Bounding an observable with 2-RDM conditions: 6 electrons in 5 orbitals of the molecule O=C=C1CS[SiH2]1 with its C3–C4 bond stretched to 1.90 Å

The molecule C₃H₄OSSi (SMILES O=C=C1CS[SiH2]1, with its heavy atoms numbered from the left), with its C3–C4 bond stretched from 1.50 to 1.90 Å. Bond lengths in Å: O–C2 1.17; C2–C3 1.28. We keep 6 electrons in 5 localized RHF/6-31G* orbitals, and freeze the other 54. Filled in the mean field: 1 = p(O), 2 = σ(C3–C4), 3 = π(C2–C3). Empty: 4 = σ*(C3–C4), 5 = π*(O–C2–C3).

H = Σ h_pq E_pq + ½ Σ (pq|rs)(E_pq E_rs − δ_qr E_ps), where E_pq = a_p†a_q + b_p†b_q, and a and b annihilate up and down electrons. Our bounds are for this finite model, defined by these rounded integrals, with h_pq = h_qp, (pq|rs) = (qp|rs) = (rs|pq) and all others zero. All energies are in millihartree.
h11 = −2220, h22 = −2225, h33 = −2185, h44 = −1652, h55 = −1875, h13 = −103, h15 = 43, h24 = −265, h35 = 7
(11|11) = 696, (11|22) = 205, (11|33) = 275, (11|44) = 187, (11|55) = 420, (22|22) = 522, (22|33) = 379, (22|44) = 511, (22|55) = 336, (33|33) = 475, (33|44) = 359, (33|55) = 442, (44|44) = 555, (44|55) = 312, (55|55) = 505
(12|12) = 1, (13|13) = 13, (14|14) = 1, (15|15) = 84, (23|23) = 18, (24|24) = 143, (25|25) = 11, (34|34) = 12, (35|35) = 112, (45|45) = 9
(11|13) = 18, (11|15) = 130, (11|24) = 30, (11|35) = −83, (22|13) = −13, (22|15) = −44, (22|24) = 22, (22|35) = 65, (33|15) = −61, (33|24) = 99, (33|35) = 31, (44|13) = −17, (44|15) = −40, (44|24) = −17, (44|35) = 75, (55|13) = 22, (55|15) = −30, (55|24) = 83, (55|35) = −45
(12|14) = 1, (12|23) = −3, (12|25) = −3, (12|34) = −2, (12|45) = −2, (13|15) = −10, (13|24) = −6, (13|35) = −34, (14|23) = −3, (14|25) = −2, (14|34) = −2, (14|45) = −2, (15|24) = −16, (15|35) = −2, (23|25) = 10, (23|34) = 13, (23|45) = 11, (24|35) = 32, (25|34) = 9, (25|45) = 9, (34|45) = 10

We want two-sided bounds on A = d5, the probability that π*(O–C2–C3) is doubly occupied, in the lowest singlet. Which conditions matter for it? The variational 2-RDM (two-electron reduced density matrix) lower bound, or bootstrap, is a semidefinite program. Its unknowns are the one- and two-body moments (expectation values), and it minimizes ⟨H⟩ under conditions that the true state meets. The moments that it finds, the minimizer, need not be those of any state. They can be taken real, and averaged over spin rotations and the changes of orbitals' signs that leave H unchanged. We start with the sum rules ⟨N⟩ = 6, ⟨E_pq N⟩ = 6⟨E_pq⟩ and ⟨S²⟩ = 0, and with ⟨O†O⟩ ≥ 0 for every O that removes two electrons (the P condition), adds two (Q) or moves one (G). To bound A, we minimize ⟨A⟩ or ⟨−A⟩ instead, with the ceiling ⟨H⟩ ≤ −8236.00, which is just above the energy of the trial state. At each step we try further conditions, going on to larger ones, up to a limit, if none gains much. We shortlist them by their results, and from that list keep the cheapest that narrows the range at least two thirds as much as the best. Tables also give the gain in the energy bound.

For orbital 1, say, α1 = a1†a1, β1 = b1†b1, α1′ = 1 − α1, n1 = E11, m1 = 2 − n1, S1 is its spin, and z1, s1 and d1 project on zero, single and double occupation. A configuration lists the number of electrons in each orbital. We compare with a trial state, here the lowest singlet eigenvector, at −8236.008. Its main configurations, with their weights rounded down, are 22200 96.0%, 20220 1.7%, 22002 1.3%, 02202 0.33%, 21111 0.21%, 22101 0.07%. Numbers are computed in floating point unless they are called proved. Proved bounds are rounded outwards. Unproved energies and gains can be off by 1 in their last digit, as we round them so that they add up. Working uses the printed numbers, an expectation value given without working uses the unrounded moments, and a 0 may be a small number rounded.

The trial state has ⟨A⟩ = 0.01813. Adding λA to H, made Hermitian, would change its energy by λ⟨A⟩ − ½χλ² to second order, with χ = 0.037 per hartree. So actual states with a small extra energy g can shift ⟨A⟩ by about √(2χg). P, Q and G bound the energy by −8237.467, which is g = 1.467 below the ceiling, and that suggests a range of ±0.01042. Diagonalizing H + λA for all λ shows that actual singlet states within that g shift it by −0.00889 and +0.01195 at most.

Step 1. The range is 0.01008 to 0.03143, a width of 0.02135. We always look at the end that is further from the trial state's value. Here that is the upper end, the minimizer of ⟨−A⟩. We show a few of the moments, rounded, in units of 10⁻⁴. We mostly pick ones that differ a lot from the trial state's, or that A or a test below depends on.
moment | meaning | trial state | minimizer
d4 | σ*(C3–C4) doubly occupied | 176 | 194
d5 | π*(O–C2–C3) doubly occupied | 181 | 314
m3 | holes in π(C2–C3) | 319 | 539
n5 | electrons in π*(O–C2–C3) | 399 | 656
z2 | σ(C3–C4) empty | 176 | 192
n4n5 | electrons in σ*(C3–C4) times electrons in π*(O–C2–C3) | 44 | 130
E53² | a pair from π(C2–C3) to π*(O–C2–C3) | −2353 | −3074
Against the trial state, the minimizer changes the terms of H that move no electrons by +14.14. Among the others, it saves most on moving a pair from π(C2–C3) to π*(O–C2–C3) (−8.08).
With K = n4 + n5 electrons excited, ⟨K(K − 1)⟩/⟨K⟩ would be 1 for double excitations alone. It is 1.03 in the trial state and 1.20 in the minimizer, whose excitations come in larger bunches.

To find the numbered tests, we scan thousands of simple inequalities at the minimizer, and pick a few that it breaks, favouring short ones with a large estimated gain. For contrast, we sometimes add one that it meets.

(1) The spin of σ*(C3–C4) can't pair fully with σ(C3–C4) and π*(O–C2–C3) at once. They have spin j ≤ 1, and its product with a spin ½ is at least −(j + 1)/2. So S4·(S2 + S5) ≥ −s4.
⟨s4 + S2·S4 + S4·S5⟩ = 18 + (−12) + (−11) = −5, which is impossible. The trial state gives 1.

Erdahl's T2 condition is ⟨O†O + OO†⟩ ≥ 0 for any sum O of products of a creator followed by two annihilators. The three-body terms cancel.
(2) This tests the amplitude for moving two electrons from π(C2–C3) and σ*(C3–C4) to σ(C3–C4) and π*(O–C2–C3) with the T2 operators u = a5†a2a4, v = b3†a2b2 and w = b4†a2b5, writing (u,v) for ⟨u†v + vu†⟩.
(u,u) = ⟨α2α4α5′ + α2′α4′α5⟩ = ⟨α4 − α2′α4 + α2′α5 − α4α5⟩ = 0
(v,v) = ⟨α2β2β3′ + α2′β2′β3⟩ = ⟨β3′ + α2′β2′ − α2′β3′ − β2′β3′⟩ = 407
(w,w) = ⟨α2β4′β5 + α2′β4β5′⟩ = ⟨β5 + α2′β4 − α2′β5 − β4β5⟩ = 458
(u,v) = ⟨a5†b2†b3a4⟩ = −74
(u,w) = ⟨a5†b5†b4a4⟩ = 47
(v,w) = ⟨b3†b5†b4b2⟩ = 0
For O = 14u + 2v − w, (O,O) = 196(0) + 4(407) + 458 + 56(−74) − 28(47) − 4(0) = −3374, which is impossible. The trial state gives 167.

(3) Let T = S1 + S3 + S5, the spin of p(O), π(C2–C3) and π*(O–C2–C3), and X = s3 − s1 − s5. If just 3 is singly occupied, X = 1 and a spin is left over, so T² ≥ ¾. Otherwise X ≤ 0. So T² ≥ ¾X.
⟨T² − ¾X⟩ = ⟨(3/2) s1 + (3/2) s5 + 2 S1·S3 + 2 S1·S5 + 2 S3·S5⟩ = (3/2)(22) + (3/2)(27) + 2(−11) + 2(−4) + 2(−16) = 11.5, so it holds. The trial state gives 28.1.

(4) The spin of π*(O–C2–C3) can couple to σ(C3–C4) only while that holds one electron, and S2·S5 is −¾ in a singlet and ¼ in a triplet. So S2·S5 ≤ ¼ s2.
⟨¼ s2 − S2·S5⟩ = ¼(20) − 11 = −6, which is impossible. The trial state gives 1.

T1 is like T2, but for products of three annihilators. T2′ extends T2 by letting each of its two squares add its own single annihilators, on any of the same orbitals, to O. Braces limit O to some orbitals. Three sets in braces give the orbitals for each of O's three factors. Doublet or quartet limits O to that spin. The Brillouin conditions are ⟨[H, E_pq]⟩ = 0, which holds in any eigenstate.
A condition's cost is its number of Lagrange multipliers: one for an equation or inequality, and r(r + 1)/2 for each spin block with r rows, which makes 1000 for P, Q and G.
To search for good orbitals for a type of condition, we estimate the gains of many choices for the end that we look at, solve with up to three of the most promising, and list the best for that end. Other candidates may just take the orbitals of a numbered test. In all we solve with 13 conditions, and list 10.
condition | cost | energy gain | least ⟨A⟩ | greatest ⟨A⟩ | width
(2) alone | 1 | 0.595 | 0.01115 | 0.02730 | 0.01615
(3) alone | 1 | 0.000 | 0.01008 | 0.03143 | 0.02135
(1) alone | 1 | 0.017 | 0.01010 | 0.03135 | 0.02125
(2) with any coefficients | 6 | 0.635 | 0.01128 | 0.02716 | 0.01588
Brillouin conditions | 10 | 0.000 | 0.01008 | 0.03142 | 0.02134
(4) for every choice of orbitals | 20 | 0.049 | 0.01020 | 0.03120 | 0.02100
(1) for every choice of orbitals | 30 | 0.038 | 0.01015 | 0.03131 | 0.02116
doublet T2 on {3,5}†{2,4}{2,4} | 36 | 0.554 | 0.01127 | 0.02771 | 0.01644
T1 on {2,3,4} | 37 | 0.113 | 0.01032 | 0.03108 | 0.02076
T2′ on {5}†{4}{2,4} | 46 | 0.146 | 0.01039 | 0.03094 | 0.02055
The Brillouin conditions close 0% of the energy gap, and under 1% of the range. We keep (2) alone.

Step 2. We look at the upper end, the minimizer of ⟨−A⟩.
moment | meaning | trial state | minimizer
d5 | π*(O–C2–C3) doubly occupied | 181 | 273
m3 | holes in π(C2–C3) | 319 | 501
m2n4 | holes in σ(C3–C4) times electrons in σ*(C3–C4) | 730 | 762
E53² | a pair from π(C2–C3) to π*(O–C2–C3) | −2353 | −2866
E23E54 | electrons from π(C2–C3) to σ(C3–C4) and from σ*(C3–C4) to π*(O–C2–C3) | −222 | −339
⟨K(K − 1)⟩/⟨K⟩ is 1.22, against 1.03 in the trial state.

(5) X = n4 − m2, the electrons in σ(C3–C4) and σ*(C3–C4) less 2, takes integer values, so X² ≥ X.
⟨X⟩ = ⟨n4 − m2⟩ = 420 − 389 = 31
⟨X²⟩ = ⟨m2 + n4 + 2 z2 + 2 d4 − 2 m2n4⟩ = 389 + 420 + 2(181) + 2(180) − 2(762) = 7
⟨½X(X − 1)⟩ = ½(7) − ½(31) = −12, which is impossible. The trial state gives 1.9.

(6) This tests the amplitude for moving two electrons from π(C2–C3) and σ*(C3–C4) to σ(C3–C4) and π*(O–C2–C3) with the T2 operators u = b2†a2a4, v = b1†a1a4 and w = b3†a2a5.
(u,u) = ⟨α2β2′α4 + α2′β2α4′⟩ = ⟨α2′ − α2′β2′ − α2′α4 + β2′α4⟩ = 194 − 181 − 194 + 187 = 6
(v,v) = ⟨α1β1′α4 + α1′β1α4′⟩ = ⟨α1′ − α1′β1′ − α1′α4 + β1′α4⟩ = 58 − 46 − 13 + 15 = 14
(w,w) = ⟨α2β3′α5 + α2′β3α5′⟩ = ⟨α2′ − α2′β3′ − α2′α5 + β3′α5⟩ = 194 − 31 − 32 + 227 = 358
(u,v) = ⟨−a1†b2†b1a2⟩ = −5
(u,w) = ⟨−a5†b2†b3a4⟩ = 73
(v,w) = 0
For O = 6u + 2v − w, (O,O) = 36(6) + 4(14) + 358 + 24(−5) − 12(73) − 4(0) = −366, which is impossible. The trial state gives 23.3.

We can ask that a few orbitals have a positive reduced density matrix, with only the electron numbers and spins that the other orbitals can complete. Its higher moments are new unknowns, shared with any other condition on those orbitals.
We solve with 16 conditions, and list 10.
condition | cost | energy gain | least ⟨A⟩ | greatest ⟨A⟩ | width
(5) alone | 1 | 0.050 | 0.01127 | 0.02701 | 0.01574
(6) alone | 1 | 0.094 | 0.01148 | 0.02677 | 0.01529
(6) with any coefficients | 6 | 0.112 | 0.01150 | 0.02657 | 0.01507
Brillouin conditions | 10 | 0.003 | 0.01116 | 0.02727 | 0.01611
(5) for every choice of orbitals | 10 | 0.050 | 0.01127 | 0.02701 | 0.01574
T1 on {4}{2,3}{4,5} | 24 | 0.059 | 0.01139 | 0.02692 | 0.01553
T1 on {2,3,4} | 37 | 0.073 | 0.01144 | 0.02694 | 0.01550
quartet T1 | 55 | 0.000 | 0.01115 | 0.02730 | 0.01615
density matrix of {2,4,5} | 91 | 0.256 | 0.01212 | 0.02583 | 0.01371
T2′ on {1,3,5}†{4}{2,4} | 196 | 0.119 | 0.01150 | 0.02641 | 0.01491
We keep the density matrix of {2,4,5}.

Step 3. We look at the upper end, the minimizer of ⟨−A⟩. The unit is now 10⁻⁵.
moment | meaning | trial state | minimizer
d5 | π*(O–C2–C3) doubly occupied | 1813 | 2583
n5 | electrons in π*(O–C2–C3) | 3987 | 5493
z2 | σ(C3–C4) empty | 1756 | 1820
m2n5 | holes in σ(C3–C4) times electrons in π*(O–C2–C3) | 451 | 933
E53² | a pair from π(C2–C3) to π*(O–C2–C3) | −23531 | −27963

(7) This tests the amplitude for moving two electrons from π(C2–C3) and σ*(C3–C4) to σ(C3–C4) and π*(O–C2–C3) with the T2 operators u = b2†a2a4, v = b1†a2a5 and w = b3†a2a5.
(u,u) = ⟨α2β2′α4 + α2′β2α4′⟩ = ⟨α2′ − α2′β2′ − α2′α4 + β2′α4⟩ = 1950 − 1820 − 1944 + 1847 = 33
(v,v) = ⟨β1′α2α5 + β1α2′α5′⟩ = ⟨α2′ − β1′α2′ + β1′α5 − α2′α5⟩ = 1950 − 89 + 505 − 227 = 2139
(w,w) = ⟨α2β3′α5 + α2′β3α5′⟩ = ⟨α2′ − α2′β3′ − α2′α5 + β3′α5⟩ = 1950 − 177 − 227 + 2120 = 3666
(u,v) = ⟨−a5†b2†b1a4⟩ = −241
(u,w) = ⟨−a5†b2†b3a4⟩ = 462
(v,w) = ⟨b3†b1α2′ − b3†b1α5⟩ = 109 − 481 = −372
For O = 10u + v − w, (O,O) = 100(33) + 2139 + 3666 + 20(−241) − 20(462) − 2(−372) = −4211, which is impossible. The trial state gives 1015.

(8) This tests the amplitude for moving two electrons from π(C2–C3) and σ*(C3–C4) to σ(C3–C4) and π*(O–C2–C3) with the T1 operators u = a2b4a5, v = a3a4b4 and w = a1a4b4.
(u,u) = ⟨α2β4α5 + α2′β4′α5′⟩ = ⟨α2′ − α2′β4 − α2′α5 + β4α5⟩ = 1950 − 1847 − 227 + 281 = 157
(v,v) = ⟨α3α4β4 + α3′α4′β4′⟩ = ⟨α3′ − α3′α4 − α3′β4 + α4β4⟩ = 2276 − 204 − 210 + 1880 = 3742
(w,w) = ⟨α1α4β4 + α1′α4′β4′⟩ = ⟨α1′ − α1′α4 − α1′β4 + α4β4⟩ = 540 − 113 − 103 + 1880 = 2204
(u,v) = ⟨−a2†a5†a4a3⟩ = 818
(u,w) = ⟨−a2†a5†a4a1⟩ = −402
(v,w) = ⟨−a3†a1 + a3†a1α4 + a3†a1β4⟩ = −509 + 106 + 109 = −294
For O = 9u − 2v + w, (O,O) = 81(157) + 4(3742) + 2204 − 36(818) + 18(−402) − 4(−294) = −5619, which is impossible. The trial state gives 612.

We solve with 28 conditions, and list 10. From a long list like this one we also drop some at random, but never the best of all for that end.
condition | cost | energy gain | least ⟨A⟩ | greatest ⟨A⟩ | width
quartet T2 on {1,2} | 3 | 0.000 | 0.01212 | 0.02583 | 0.01371
(8) with any coefficients | 6 | 0.010 | 0.01217 | 0.02562 | 0.01345
Brillouin conditions | 10 | 0.001 | 0.01213 | 0.02581 | 0.01368
T1 on {4}{4,5}{1,2,3} | 51 | 0.048 | 0.01237 | 0.02535 | 0.01298
quartet T1 | 55 | 0.000 | 0.01212 | 0.02583 | 0.01371
doublet T1 on {2,4}{2,4}{1,3,5} | 78 | 0.135 | 0.01273 | 0.02463 | 0.01190
T2 on {1,2,3}†{2}{4,5} | 99 | 0.044 | 0.01228 | 0.02534 | 0.01306
T2 on {1,2,3,5}†{2}{2,4,5} | 246 | 0.136 | 0.01267 | 0.02461 | 0.01194
quartet T2 on {2,3,4,5} | 300 | 0.197 | 0.01316 | 0.02435 | 0.01119
T2 on {1,3,5}†{2,4}{2,3,4,5} | 786 | 0.215 | 0.01311 | 0.02386 | 0.01075
We keep quartet T2 on {2,3,4,5}.

Step 4. We look at the upper end, the minimizer of ⟨−A⟩.
moment | meaning | trial state | minimizer
d5 | π*(O–C2–C3) doubly occupied | 1813 | 2435
m3 | holes in π(C2–C3) | 3195 | 4261
n5 | electrons in π*(O–C2–C3) | 3987 | 5247
m1n5 | holes in p(O) times electrons in π*(O–C2–C3) | 1534 | 2003
E53² | a pair from π(C2–C3) to π*(O–C2–C3) | −23531 | −27329

(9) This tests the amplitude for moving a pair from π(C2–C3) to π*(O–C2–C3) with the T1 operators u = a1a5b5, v = a3a5b5 and w = a1a3b3.
(u,u) = ⟨α1α5β5 + α1′α5′β5′⟩ = ⟨α1′ − α1′α5 − α1′β5 + α5β5⟩ = 1955
(v,v) = ⟨α3α5β5 + α3′α5′β5′⟩ = ⟨α3′ − α3′α5 − α3′β5 + α5β5⟩ = 472
(w,w) = ⟨α1α3β3 + α1′α3′β3′⟩ = ⟨1 − α1′ − α3′ − β3′ + α1′α3′ + α1′β3′ + α3′β3′⟩ = 97237
(u,v) = ⟨−a3†a1 + a3†a1α5 + a3†a1β5⟩ = 441
(u,w) = ⟨a5†b5†b3a3⟩ = −13664
(v,w) = ⟨−a5†b5†b3a1⟩ = −2091
For O = 15u − 5v + 2w, (O,O) = 225(1955) + 25(472) + 4(97237) − 150(441) + 60(−13664) − 20(−2091) = −3547, which is impossible. The trial state gives 9986.

A triangle inequality says that the probabilities of an occupation pattern on three spin orbitals and of its opposite have a nonnegative sum.
We solve with 27 conditions, and list 10.
condition | cost | energy gain | least ⟨A⟩ | greatest ⟨A⟩ | width
(9) alone | 1 | 0.000 | 0.01316 | 0.02426 | 0.01110
Brillouin conditions | 10 | 0.014 | 0.01323 | 0.02424 | 0.01101
(9) for every choice of orbitals | 60 | 0.000 | 0.01316 | 0.02426 | 0.01110
T2′ on {1,2} | 81 | 0.000 | 0.01316 | 0.02435 | 0.01119
all triangle inequalities | 240 | 0.000 | 0.01316 | 0.02435 | 0.01119
density matrices of {1,2,3}, {1,3,4} and {1,3,5} | 273 | 0.103 | 0.01381 | 0.02356 | 0.00975
density matrices of {1,2,3}, {1,2,5}, {1,3,4} and {1,3,5} | 364 | 0.106 | 0.01382 | 0.02352 | 0.00970
density matrix of {1,2,3,5} | 475 | 0.183 | 0.01437 | 0.02278 | 0.00841
quartet T2 on {1,2,3,5}†{1,2,3,4}{2,3,4,5} | 820 | 0.247 | 0.01469 | 0.02186 | 0.00717
all of T1 | 875 | 0.165 | 0.01424 | 0.02296 | 0.00872
We keep the density matrix of {1,2,3,5}.

Step 5. We look at the upper end, the minimizer of ⟨−A⟩.
moment | meaning | trial state | minimizer
d5 | π*(O–C2–C3) doubly occupied | 1813 | 2278
m3 | holes in π(C2–C3) | 3195 | 3980
n5 | electrons in π*(O–C2–C3) | 3987 | 4941
E51² | a pair from p(O) to π*(O–C2–C3) | −11485 | −12493
E53² | a pair from π(C2–C3) to π*(O–C2–C3) | −23531 | −26343

The stability condition is ⟨[O†, [H, O]]⟩ ≥ 0 for every combination O of the E_pq, which keeps N and S and so can't lower the energy.
We solve with 29 conditions, and list 10.
condition | cost | energy gain | least ⟨A⟩ | greatest ⟨A⟩ | width
Brillouin conditions | 10 | 0.003 | 0.01439 | 0.02274 | 0.00835
T1 on {1,2,3} | 37 | 0.000 | 0.01437 | 0.02278 | 0.00841
T1 on {2,3,4,5} | 220 | 0.004 | 0.01439 | 0.02273 | 0.00834
T1 on {2,4}{2,4,5}{1,2,3,4} | 281 | 0.035 | 0.01462 | 0.02236 | 0.00774
stability condition | 325 | 0.000 | 0.01437 | 0.02278 | 0.00841
T2 on {1,2,3} | 423 | 0.000 | 0.01437 | 0.02278 | 0.00841
quartet T2 on {1,3,5}†{1,3,4,5}{2,3,4,5} | 465 | 0.087 | 0.01497 | 0.02162 | 0.00665
T2′ on {1,2,3} | 606 | 0.000 | 0.01437 | 0.02278 | 0.00841
all of T1 | 875 | 0.075 | 0.01493 | 0.02185 | 0.00692
T2′ on {1,2,3,5}†{4,5}{2,3,4} | 1695 | 0.119 | 0.01530 | 0.02123 | 0.00593
We keep quartet T2 on {1,3,5}†{1,3,4,5}{2,3,4,5}.

For comparison, we add whole conditions to P, Q and G in place of ours.
condition | cost | energy gap | width | width with the Brillouin conditions too
all of T1 | 875 | 0.277 | 0.00924 | 0.00924
all of T2′ | 10455 | 0.013 | 0.00253 | 0.00253

For the conditions that we kept, the Lagrange multipliers write A and −A as constants plus terms with nonnegative expectation values (sum-of-squares certificates, too long to print). Rounding them and the trial state, checking in exact arithmetic and rounding the result outwards proves 0.01497 ≤ ⟨A⟩ ≤ 0.02163.